The saturation field of the Kondo lattice model on the stub chain

Spin-½ electrons move on an infinite one-dimensional lattice with sites A, B and C in each cell. Each site i also has a localized spin ½, labelled i′. Each cell's bonds, with the far end's cell offset in brackets, are of two types:
  α (backbone): A–B, B–A(1), with t = 1
  β (stubs): A–C, with t = 1.5
Coordination numbers are 3 for A, 2 for B, and 1 for C.

  H = −Σ_bonds t T_ij + Σ_sites J_K S_i·S_i′,

with T_ij = Σ_σ (c†_iσ c_jσ + h.c.), n_i = n_i↑ + n_i↓ and S_i the spin at i. Here J_K = 4. There is n = 1 electron per site. A field adds −ω times the total Sᶻ. What is the least ω = ω_c at which the state with all spins up is a ground state?

Bounds are rounded outwards (lower ones down, upper ones up), and Lanczos's values of Δ up; a tiny safety margin can shift even round values. Percentages come from the printed bounds.

A lower bound on ω_c. The polarized state cannot hop, and is an eigenstate of H with energy 1 per site. If one flipped spin changes H by Δ, a dilute gas of them wins for ω < −Δ. Apply 3 S⁻_A − S⁻_A′ − 2 S⁻_B + S⁻_B′ − S⁻_C, summed over the cells R with phase exp(ikR) at k = 0. Lanczos's recursion from this state has the diagonal elements −3.25, −701/844, ≈−3.0169, ≈−1.3035, ≈−2.4224 and squared couplings 13.1875, ≈7.2447, ≈3.5992, ≈11.051. Numbers marked ≈ are rounded from exact fractions, which the later steps use. Two vectors give Δ ≤ −5.8679, and further ones −6.6699, −6.8214 and −6.9567.
A larger basis has every configuration, up to translation, that H reaches in a few steps from a flip within one site. With 110 of them, the lowest Δ is about −7.058 at k = 0, −7.032 at π/6, −6.956 at π/3, −6.835 at π/2, −6.678 at 2π/3, −6.506 at 5π/6 and −6.404 at π. At k = 0 the proved bounds are:
steps | configurations | ω_c is at least
1 | 12 | 6.0953
2 | 20 | 6.6881
3 | 28 | 6.8612
4 | 38 | 6.9748
6 | 56 | 7.0317
9 | 82 | 7.0520
12 | 110 | 7.0577
The flip can also fall apart. A hole at k = 0 changes H by at most −3.4999, and a distant down electron at k = 0 by at most −3.4999, so ω_c ≥ 6.9998, which is no better.

An upper bound. Spread the terms of one cell of H − ωSᶻ over equivalent places in a cluster operator h, or in several (I, II, …). The whole is then a positive sum of symmetric copies of these, so if all spins up is lowest in each, it is an exact ground state. The table has the least ω for which this was proved, with each type of term's total shared equally and with the shares optimized. In equal sharing, each of several clusters counts once for every symmetric copy that it has per cell. Sites are named by position, so B1 is site B of cell 1.
row | sites | bonds | equal weights | optimized | excess over 7.0577 | seconds
(a) | A0 C0; A0 B0 | 1β; 1α | 7.568 | 7.372 | 4.5% | 0.1
(b) | A0 B0 C0 | 1α 1β | 7.310 | 7.310 | 3.6% | <0.1
(c) | B0 A1 B1 C1 | 2α 1β | 7.243 | 7.243 | 2.6% | 0.4

Row (a), with sites numbered from 1 as listed, has bonds β 12 in I and α 12 in II. At ω = 7.38, take
  h on I = −1.5 T_12 + 4 S_2·S_2′ − 1.744 Sᶻ_1 − 0.003 Sᶻ_1′ − 7.38 Sᶻ_2 − 7.38 Sᶻ_2′.
  h on II = −2 T_12 + 4 S_1·S_1′ + 4 S_2·S_2′ − 5.636 Sᶻ_1 − 7.377 Sᶻ_1′ − 7.38 Sᶻ_2 − 7.38 Sᶻ_2′.
All spins up has −7.2535 and −11.8865. With Sᶻ lower by ½, 1, 3/2, … the lowest levels exceed that by about 0.03, 0.003, 0.03, 0.007, 3.12, 4.70, 11.30, 16.51 on I; 0.21, 0.007, 3.55, 4.98, 11.14, 14.59, 21.47, 27.77 on II. So ω_c ≤ 7.38. The table's 7.372 has a separate certificate, not shown, with less rounded coefficients.

Row (b) has bonds α 12, β 13. At ω = 7.31, take
  h = −2 T_12 − 1.5 T_13 + 4 S_1·S_1′ + 4 S_2·S_2′ + 4 S_3·S_3′ − 7.31 Sᶻ_1 − 7.31 Sᶻ_1′ − 7.31 Sᶻ_2 − 7.31 Sᶻ_2′ − 7.31 Sᶻ_3 − 7.31 Sᶻ_3′.
All spins up has −18.93. The levels exceed that by about 0.16, 0.001, 2.36, 3.58, 7.23, 8.81, 14.54, 18.20, 24.29, 29.24, 36.71, 43.86. So ω_c ≤ 7.31.

Row (c) has bonds α 12 23, β 24. At ω = 7.25, take
  h = −2(T_12 + T_23)/2 − 1.5 T_24 + 4 S_2·S_2′ + 4(S_1·S_1′ + S_3·S_3′)/2 + 4 S_4·S_4′ − 7.25 Sᶻ_2 − 7.25 Sᶻ_2′ − 7.25(Sᶻ_1 + Sᶻ_3)/2 − 7.25(Sᶻ_1′ + Sᶻ_3′)/2 − 7.25 Sᶻ_4 − 7.25 Sᶻ_4′.
All spins up has −18.75. The levels exceed that by about 0.09, 0.006, 1.16, 1.78, 3.33, 4.26, 7.01, 8.66, 11.75, 14.23, 17.63, 20.09, 25.92, 30.23, 37.11, 43.50. So ω_c ≤ 7.25. The table's 7.243 has a separate certificate.

Result: 7.0577 ≤ ω_c ≤ 7.243. So no larger complex can lie more than 0.1853 per flip below the best of the trial states. The upper bound comes from the separate certificate for row (c).